Counting the vibrational levels of ²⁰³Tl⁺–⁸⁶Kr

Let ρ = r/(3.4 Å) > 0 be the scaled separation in ²⁰³Tl⁺–⁸⁶Kr, and u = 1/ρ. Without rotation, in cm⁻¹,

H = −B d²/dρ² + V, B = 0.02416, V = −1530u⁴ + 4160u⁶ − 17350u⁸ + 22570u¹⁰ − 11090u¹² + 1960u¹⁴.

B belongs to the reduced mass 60.36 daltons. V was fitted to counterpoise-corrected CCSD(T) energies in a diffuse triple-zeta basis from 2.9 to 7.3 Å (rms error 0.3% of the depth), so its coefficients are not the true long-range constants. The rounded numbers define H, whose continuum starts at 0.

Bound the number N of negative eigenvalues, and the scattering length of this model. All claims are about this model, not about experiment.

Bounds on the scattering length, and figures marked "at least" or "at most", are rounded outwards (lower ones down, upper ones up).

The substitution ψ(ρ) = ρφ(u) turns ⟨H⟩/B into ∫(φ′² + qφ²)du, where bound states have φ(0) = 0, and

q = V/(Bu⁴) ≈ −63330 + 172200u² − 718100u⁴ + 934200u⁶ − 459000u⁸ + 81130u¹⁰.

The long tail is now a finite well, since q ≥ 0 beyond u ≈ 1.16714. Bargmann's bound is the integral of u|q| over that well, about 43132.86 − 79877.39 + 302539.78 − 402086.56 + 215304.58 − 43195.68 = 35817.59, so N ≤ 35817.

The curve Au⁶ − Cu⁴ is solvable at zero energy, by u·exp(−√(A/B)u²/2) times Laguerre polynomials, and gains a level each time C/√(AB) passes 3, 7, 11, …. It lies under V for A = 1700 and C = 3037, as 1507 + 2460u² − 17350u⁴ + 22570u⁶ − 11090u⁸ + 1960u¹⁰ ≥ 0. Then C/√(AB) = 473.88, so N ≤ 118.

By Sturm's oscillation theorem, N is the number of nodes of the solution of φ″ = qφ that decays into the repulsive wall; it need not vanish at u = 0. Enclose q between staircases and integrate from a point beyond which q ≥ 0. The higher staircase, started with φ = 0, raises H and can only lose nodes. The lower one, started with φ′ = 0, can only gain them. On 8 steps of 0.15, with the phase 0.15√(−q) of each step in units of π:

u | q at most | phase | nodes so far | q at least | phase | nodes so far
1.2 to 1.05 | 13600 | – | 0 | −40600 | 9.62 | 10
1.05 to 0.9 | −40500 | 9.61 | 9 | −67900 | 12.44 | 22
0.9 to 0.75 | −67800 | 12.43 | 22 | −71000 | 12.72 | 35
0.75 to 0.6 | −58000 | 11.50 | 33 | −68900 | 12.53 | 47
0.6 to 0.45 | −50800 | 10.76 | 44 | −58100 | 11.51 | 59
0.45 to 0.3 | −50500 | 10.73 | 55 | −53000 | 10.99 | 70
0.3 to 0.15 | −52900 | 10.98 | 66 | −59900 | 11.69 | 82
0.15 to 0 | −59800 | 11.68 | 78 | −63400 | 12.02 | 94

These staircases give 78 ≤ N ≤ 94. Once the two counts agree, no level crosses zero between the staircases, and the scattering length −3.4φ′(0)/φ(0) Å lies between theirs. Starting from u = 1.3:

steps | N | scattering length (Å) | time
16 | 82 to 91 | no bound | 60 ms
64 | 85 to 87 | no bound | 300 ms
256 | 86 | [−3977, 1460] | 30 ms
1024 | 86 | [−351, 68] | 100 ms
4096 | 86 | [−182, −86] | 400 ms
16384 | 86 | [−146, −121] | 1.4 s
65536 | 86 | [−136.5, −130.6] | 5.6 s

So ²⁰³Tl⁺–⁸⁶Kr has exactly 86 vibrational levels in this model. Bargmann's integral is 416 times that, and the solvable curve has 32 too many. The semiclassical count, the integer part of ∫√(−q)du/π + 1/4 = 86.549, is right. Gribakin and Flambaum's estimate of the length is −855.611 tan 86.0491935π = −133.29 Å, which is not excluded. Some other isotopes, with 65536 steps:

pair | B | semiclassical | N | scattering length (Å)
²⁰³Tl⁺–⁸²Kr | 0.02499 | 85.10 | 85 | [2455, 2509]
²⁰⁵Tl⁺–⁸²Kr | 0.02491 | 85.24 | 85 | [890, 903]
²⁰⁵Tl⁺–⁸⁴Kr | 0.02449 | 85.97 | 85 | [−8151, −7659]
²⁰⁵Tl⁺–⁸⁶Kr | 0.02409 | 86.67 | 86 | [−527.5, −519.6]

Gaps and ratios use the printed bounds unless stated. Intermediate decimals and uncertified values are each rounded from full precision.